Moment hierarchy for a compass-type model on a 1/8-depleted simple cubic lattice, K = (−1, −0.6, −0.8)

Spins 1/2 with Pauli matrices σ = (X, Y, Z) sit on an infinite simple cubic lattice with 1/8 of its sites removed. Its 3D cell has seven sites (A1 to A3, B, C1 to C3), and C3(0,−1,0) is C3 shifted by (0,−1,0) cells. Each cell's 18 bonds form three symmetry classes:
class 1, K₁ = −1: x-bonds A1–C3, A1–C3(0,−1,0), A2–C1, A2–C1(0,0,1), A3–C2, A3–C2(−1,0,0) (making chains)
class 2, K₂ = −0.6: y-bonds A1–C1(−1,0,0), A2–C2(0,−1,0), A3–C3; z-bonds A1–C1, A2–C2, A3–C3(0,0,1) (making chains)
class 3, K₃ = −0.8: y-bonds A1–B(0,0,−1), A2–B, A3–B; z-bonds A1–B, A2–B(1,0,0), A3–B(0,1,0) (making a connected net)
H = Σ K σᵞᵢσᵞⱼ counts each bond once. Here γ is the bond's own axis. Bound the ground-state energy per site, e.

Bounds and proved ranges are rounded outwards (lower ends down, upper ends up). Gaps and percentages come from the printed numbers.

Let k₁, k₂, k₃ be the means of ⟨σᵞσᵞ⟩ over each class. Then e = −(6/7)k₁ − (18/35)k₂ − (24/35)k₃. A symmetry that permutes the bonds' axes permutes X, Y and Z with them, by a rotation that includes time reversal if the permutation is odd. Squares give a first bound. Products are symmetrized, so that anticommuting strings cancel, and a string outside H is bounded by ±1.
Call A1 site 0 and C3, C3(0,−1,0), C1(−1,0,0), C1, B(0,0,−1), B sites 1 to 6, with T₁ = X₀X₁+X₀X₂, T₂ = Y₀Y₃+Z₀Z₄ and T₃ = Y₀Y₅+Z₀Z₆. For V = −2.7 + 0.96 T₁ + 0.34 T₂ + T₃,
  0 ≤ V² = 7.29 − 5.184 T₁ − 1.836 T₂ − 5.4 T₃ + 0.9216 T₁² + 0.6528 T₁T₂ + 1.92 T₁T₃ + 0.1156 T₂² + 0.68 T₂T₃ + T₃².
On average T₁ = 2k₁, T₂ = 2k₂, T₃ = 2k₃, T₁² ≤ 4, T₁T₂ = 0, T₁T₃ = 0, T₂² = 2, T₂T₃ ≤ 2 and T₃² = 2, so −10.368 k₁ − 3.672 k₂ − 10.8 k₃ ≥ −14.5676.
Call C1 site 0 and A2, A2(0,0,−1), A1(1,0,0), A1 sites 1 to 4, with T₁ = X₀X₁+X₀X₂ and T₂ = Y₀Y₃+Z₀Z₄. For V = −2.01 + 0.71 T₁ + T₂,
  0 ≤ V² = 4.0401 − 2.8542 T₁ − 4.02 T₂ + 0.5041 T₁² + 1.42 T₁T₂ + T₂².
On average T₁ = 2k₁, T₂ = 2k₂, T₁² ≤ 4, T₁T₂ = 0 and T₂² = 2, so −5.7084 k₁ − 8.04 k₂ ≥ −8.0565.
Multiplying by 0.06339 and 0.03501 and adding gives e ≥ −1.2055 + R, with the remainder R = −0.00007 k₁ − 0.00004 k₂ − 0.00111 k₃ (rounded away from zero). Since k₁ ≤ 1, k₂ ≤ 1 and k₃ ≤ 1, R ≥ −0.00122. So e ≥ −1.2068.

Any state bounds e from above. These repeat a unit along the given cell vectors, perhaps with commuting or disjoint gates on top, so that interval arithmetic can evaluate them on the infinite lattice.
optimized unit | repeated by | e ≤
seven unentangled spins | (1,0,0) (0,1,0) (0,0,1) | −0.9294
seven spins with 18 commuting gates exp(−iθSᶻSᶻ), one a bond, in local axes | (1,0,0) (0,1,0) (0,0,1) | −1.0077
one 14-site cluster | (1,0,0) (0,1,0) (0,0,2) | −0.9925
one 14-site cluster joined by two 4-site and two 3-site gates | (1,0,0) (0,1,0) (0,0,2) | −1.0057

The matrix ⟨P†Q⟩ over any list of operators is positive semidefinite in every state. A ground state averaged over symmetries keeps its energy, so entries can be equated under translations and 6 point operations, and many vanish or coincide by spin symmetries and time reversal. Optimizing over the remaining entries, or moments, is a semidefinite program, whose dual certificate is verified in interval arithmetic. Lists are centred on A1, B and C1, with 1 included, and reach is the sum of an operator's sites' distances from the centre, in bonds. For example, with A1, C3, C1(−1,0,0), C1 as sites 0 to 3, the matrix's real part includes
P \ Q | X₀ | X₁ | iY₀Z₃ | iZ₀Y₂
X₀ | 1 | k₁ | −k₂ | k₂
X₁ | k₁ | 1 | 0 | 0
iY₀Z₃ | −k₂ | 0 | 1 | 0
iZ₀Y₂ | k₂ | 0 | 0 | 1

rung | operators added (how many at each centre) | moments | e ≥ | relative gap to −1.0077 | uncertified k₁, k₂, k₃ | seconds
1 | X, Y, Z to reach 1 (21+21+15); H's own bond strings to reach 1 (6+6+4) | 39 | −1.2062 | 20% | 0.71, 0.50, 0.50 | <0.1
2 | X, Y, Z to reach 3 (177+165+147); H's own bond strings to reach 3 (28+36+24) | 796 | −1.2062 | 20% | 0.71, 0.50, 0.50 | 0.5
3 | other Pauli strings on bonds to reach 1 (48+48+32) | 998 | −1.0959 | 8.8% | 0.71, 0.33, 0.46 | 0.9
4 | X, Y, Z to reach 5 (633+597+573); H's own bond strings to reach 5 (90+90+76) | 3972 | −1.0901 | 8.2% | 0.71, 0.32, 0.45 | 42

Starting from rung 3's −1.0959, each group of operators is either dropped or extended by one shell, and the extensions' gains were used to choose rung 4:
operators | e ≥ if dropped | next reach (how many) | moments | e ≥ if extended
X, Y, Z | −1.1486 | 4 (327+363+345) | 1737 | −1.0905
H's own bond strings | −1.0959 | 5 (90+90+76) | 2057 | −1.0959
other Pauli strings on bonds | −1.2062 | not run | – | –
Dropping other Pauli strings on bonds costs most, 0.1103 or 125% of that rung's gap. Of the extensions that were run, that of X, Y, Z gains most, 0.0054 or 6.1% of that rung's gap.

Rung 4 raises the −1.2068 worked out above to −1.0901, with a separate certificate that isn't printed. So −1.0901 ≤ e ≤ −1.0077, which is 0.0783 to 0.1607 below the unentangled state's −0.9294. Diagonalizing 14 sites with periods (1,1,0) (1,0,1) (0,1,1) gives an uncertified −1.0282. Minimizing and maximizing a mean under rung 3 and e ≤ −1.0077 bounds it too.
symmetry-averaged mean | rung 4, uncertified | best trial state | proved range
k₁ | 0.715 | 0.859 | 0.399 to 0.952
k₂ | 0.323 | 0.150 | 0.045 to 0.561
k₃ | 0.454 | 0.283 | 0.160 to 0.570

At other values of K₂, rung 3 and a state with commuting gates, its repeating unit and angles chosen afresh for each row, give these bounds, beside the rung's uncertified means:
K₂ | e ≥ | e ≤ | relative gap | k₁ | k₂ | k₃
−1.2 | −1.3101 | −1.1246 | 16% | 0.54 | 0.49 | 0.51
−1 | −1.2303 | −1.0763 | 14% | 0.59 | 0.44 | 0.50
−0.8 | −1.1585 | −1.0376 | 12% | 0.65 | 0.39 | 0.48
−0.4 | −1.0448 | −0.9862 | 5.9% | 0.78 | 0.26 | 0.42
−0.2 | −1.0067 | −0.9732 | 3.4% | 0.84 | 0.18 | 0.38
0.2 | −1.0067 | −0.9732 | 3.4% | 0.84 | −0.18 | 0.38